Choosing moments to bound the energy of a nine-site piece of the triangular lattice in the Hubbard model

The sites, with one orbital each, lie on a triangular grid:

 1   2
   3   4   5
 6   7   8
   9

The 15 nearest-neighbour bonds are 1–2–3–4–5, 6–7–8, 1–3, 2–4, 3–6, 3–7, 4–7, 4–8, 5–8, 6–9 and 7–9. The Hamiltonian is H = −Σ tᵢⱼhᵢⱼ + U Σ nᵢ↑nᵢ↓, where hᵢⱼ = Σσ (c†ᵢσ cⱼσ + h.c.) hops along a bond. The hopping tᵢⱼ is 1.5 on 1–3, 4–5 and 7–9, and 1 on the other bonds, with U = 2.

E₀ is the lowest energy of this finite lattice model with eight electrons. Which of 12 families of constraints raise a lower bound on it most cheaply?

Bounds are rounded outwards (lower ones down, upper ones up), and in the table of candidates, shares between 1.5% and 2% are rounded down. Unless stated otherwise, gaps and percentages come from the printed numbers.

The one-electron levels are −4.040, −1.910 (twice), 0.556 (twice), 0.796, 1.243 and 2.354 (twice), so eight free electrons leave an open shell, with two in the two orbitals at 0.556, at a total of −14.61. With the interaction, the best determinant found, with Sᶻ = 1, gives E₀ ≤ −11.353, and a Lanczos vector of spin 1 over 15,876 determinants gives E₀ ≤ −11.721. Their difference, 0.368, serves as the correlation energy.

A ground state makes the matrix ⟨A†B⟩ positive semidefinite for A, B in any list of operators, and has ⟨A†(Σnᵢ − 8)⟩ = 0, so the least ⟨H⟩ under these conditions is a lower bound. The first list has 1, cᵢσ, nᵢ, nᵢ↑nᵢ↓, cᵢ↑cᵢ↓, the spins Sᵢ and their adjoints. Averaging over spin rotations and the three permutations of the sites that preserve H leaves 90 unknown moments, and the bound is −14.609, which up to rounding is no better than dropping the interaction. No state has the optimal moments found. They make site 3 empty, single and double with probabilities p₀ = 0.161, p₁ = 0.839 and p₂ = 0.000, for which Cauchy–Schwarz limits √(⟨h₁₃⟩² + ⟨h₂₃⟩² + ⟨h₃₄⟩² + ⟨h₃₆⟩² + ⟨h₃₇⟩²) to √(8p₁)(√p₀ + √p₂) = 1.04, yet they have √(1.374² + 0.755² + 0.360² + 0.861² + 0.360²) = 1.86.

At site 2 the equations of motion are
  [c₂↑, H] = −c₁↑ − c₃↑ − c₄↑ + 2n₂↓c₂↑,
  [n₂↓c₂↑, H] = 2n₂↓c₂↑ − (n₂↓c₁↑ − S⁻₂c₁↓ + c†₁↓c₂↑c₂↓) − (n₂↓c₃↑ − S⁻₂c₃↓ + c†₃↓c₂↑c₂↓) − (n₂↓c₄↑ − S⁻₂c₄↓ + c†₄↓c₂↑c₂↓).
They suggest some of these 12 candidates, each taken together with adjoints, spin-rotated images and i ↔ j:
- Hubbard operators: nᵢ↓cᵢ↑ on the 9 sites
- hops: Σσ c†ᵢσ cⱼσ on the 15 bonds
- spin-flip hops: c†ᵢ↑cⱼ↓ on the 15 bonds
- spin-dressed electrons: Sᶻᵢcⱼ↑ + S⁻ᵢcⱼ↓ on the 15 bonds
- charge-dressed electrons: nᵢcⱼ↑ on the 15 bonds
- pair-dressed holes: c†ⱼ↓cᵢ↑cᵢ↓ on the 15 bonds
- spin twists: Sᵢ×Sⱼ on the 15 bonds
- assisted hops: Σσ (nᵢ,−σ − ½)c†ᵢσ cⱼσ on the 15 bonds
- distant spin dressings: Sᶻᵢcₖ↑ + S⁻ᵢcₖ↓ on the 15 pairs i, k two bonds apart
- distant pairs: cᵢσ cₖσ′ on the 15 pairs i, k two bonds apart
- two-site density matrices: ρ ⪰ 0 on the 15 bonds
- three-site density matrices: ρ ⪰ 0 on the 28 connected triples

Each round tries every candidate left. The table gives the share of the remaining gap that it closes, and in brackets the moments that it adds. Of those that close at least 2% and a third of the round's largest share, the best per added moment is kept. A row ends when its family is kept. We stop after six rounds. Figures for sets whose bounds aren't printed use unrounded values.

candidate | round 1 | round 2 | round 3 | round 4 | round 5 | round 6
Hubbard operators | 69% (36)
hops | 26% (150) | 0.1% (140) | 1% (126) | 1% (106) | 7% (78) | 3% (64)
spin-flip hops | 0% (115) | 0% (105) | 0.2% (84) | 0.1% (71) | 0.1% (43) | 0.1% (43)
spin-dressed electrons | 0% (211) | 69% (252)
charge-dressed electrons | 37% (203) | 20% (244) | 13% (404) | 11% (533) | 26% (693) | 19% (599)
pair-dressed holes | 33% (192) | 13% (252) | 16% (412) | 14% (548)
spin twists | 0% (35) | 0% (35) | 0% (35) | 0% (35) | 0% (35) | 0% (21)
assisted hops | 36% (454) | 4% (434) | 0.4% (420) | 0.4% (420) | 1.9% (364) | 0.1% (224)
distant spin dressings | 0% (213) | 19% (260) | 26% (449)
distant pairs | 0.2% (115) | 0% (105) | 0.1% (105) | 0% (93) | 0% (67) | 0% (67)
two-site density matrices | 28% (15) | 10% (0) | 0.3% (0) | 0.3% (0) | 4% (0) | 0% (0)
three-site density matrices | 53% (666) | 46% (636) | 10% (524) | 7% (496) | 21% (384)

round | added | moments | largest block | seconds for the kept set | E₀ ≥ | gap/correlation energy
1 | Hubbard operators | 126 | 18 | 0.04 | −12.624 | 245%
2 | spin-dressed electrons | 378 | 48 | 0.2 | −12.005 | 77%
3 | distant spin dressings | 827 | 78 | 0.9 | −11.932 | 57%
4 | pair-dressed holes | 1375 | 108 | 2.3 | −11.903 | 49%
5 | three-site density matrices | 1759 | 108 | 5.9 | −11.865 | 39%
6 | charge-dressed electrons | 2358 | 138 | 14 | −11.837 | 32%

The spin-dressed electrons work together with the Hubbard operators: they raise the bound by under 0.001 in round 1, but by 0.619 in round 2. Once the spin-dressed electrons are in, the gain from three-site density matrices falls from 0.418 to 0.029. Leaving one family out of the final set multiplies its gap by 3.2 (Hubbard operators), 2.7 (spin-dressed electrons), 1.37 (distant spin dressings), 1.51 (pair-dressed holes), 1.16 (three-site density matrices) and 1.24 (charge-dressed electrons).

Here are some uncertified moments of the optima found, beside the symmetry-averaged trial state's. Spin correlations are left out where the energy needn't fix them yet.

moment | round 1 | round 2 | round 6 | trial state
⟨n₁⟩ | 0.914 | 0.897 | 0.896 | 0.891
⟨n₂⟩ | 0.907 | 0.921 | 0.922 | 0.925
⟨n₃⟩ | 0.845 | 0.849 | 0.849 | 0.851
⟨n₁↑n₁↓⟩ | 0.088 | 0.117 | 0.127 | 0.139
⟨n₂↑n₂↓⟩ | 0.076 | 0.115 | 0.123 | 0.132
⟨n₃↑n₃↓⟩ | 0.108 | 0.132 | 0.138 | 0.143
⟨h₁₂⟩ | 0.879 | 0.773 | 0.755 | 0.756
⟨h₁₃⟩ | 1.241 | 1.328 | 1.344 | 1.383
⟨h₂₃⟩ | 0.813 | 0.727 | 0.727 | 0.729
⟨h₂₄⟩ | 0.759 | 0.845 | 0.835 | 0.811
⟨h₃₄⟩ | 0.441 | 0.392 | 0.388 | 0.363
⟨S₁·S₂⟩ | – | −0.118 | −0.084 | −0.054
⟨S₁·S₃⟩ | – | −0.262 | −0.245 | −0.242
⟨S₂·S₃⟩ | – | −0.051 | −0.053 | −0.051
⟨S₂·S₄⟩ | – | −0.102 | −0.084 | −0.072
⟨S₃·S₄⟩ | – | −0.038 | −0.018 | −0.013

With the multipliers checked in interval arithmetic, the families kept give −11.837 ≤ E₀ ≤ −11.721. For other values of U, here is the bracket with the first list and Hubbard operators, and the share of it that one more family closes.

U | −8 | −2 | 1 | 4 | 8 | 16
E₀ ≤ | −37.389 | −19.086 | −13.064 | −9.635 | −7.263 | −5.451
E₀ ≥ | −38.822 | −19.809 | −13.509 | −11.201 | −9.325 | −7.543
hops | 0% | 0% | 0% | 1% | 0.4% | 0.1%
spin-flip hops | 0% | 0% | 0% | 0% | 0% | 0%
spin-dressed electrons | 16% | 31% | 69% | 64% | 59% | 56%
charge-dressed electrons | 45% | 38% | 23% | 17% | 14% | 15%
pair-dressed holes | 18% | 23% | 16% | 10% | 7% | 5%
spin twists | 0% | 0% | 0% | 0% | 0% | 0%
assisted hops | 11% | 4% | 1% | 7% | 12% | 21%
distant spin dressings | 3% | 11% | 24% | 17% | 21% | 26%
distant pairs | 0% | 0% | 0% | 0% | 0% | 0%
two-site density matrices | 6% | 5% | 6% | 10% | 12% | 19%
three-site density matrices | 39% | 33% | 48% | 41% | 39% | 44%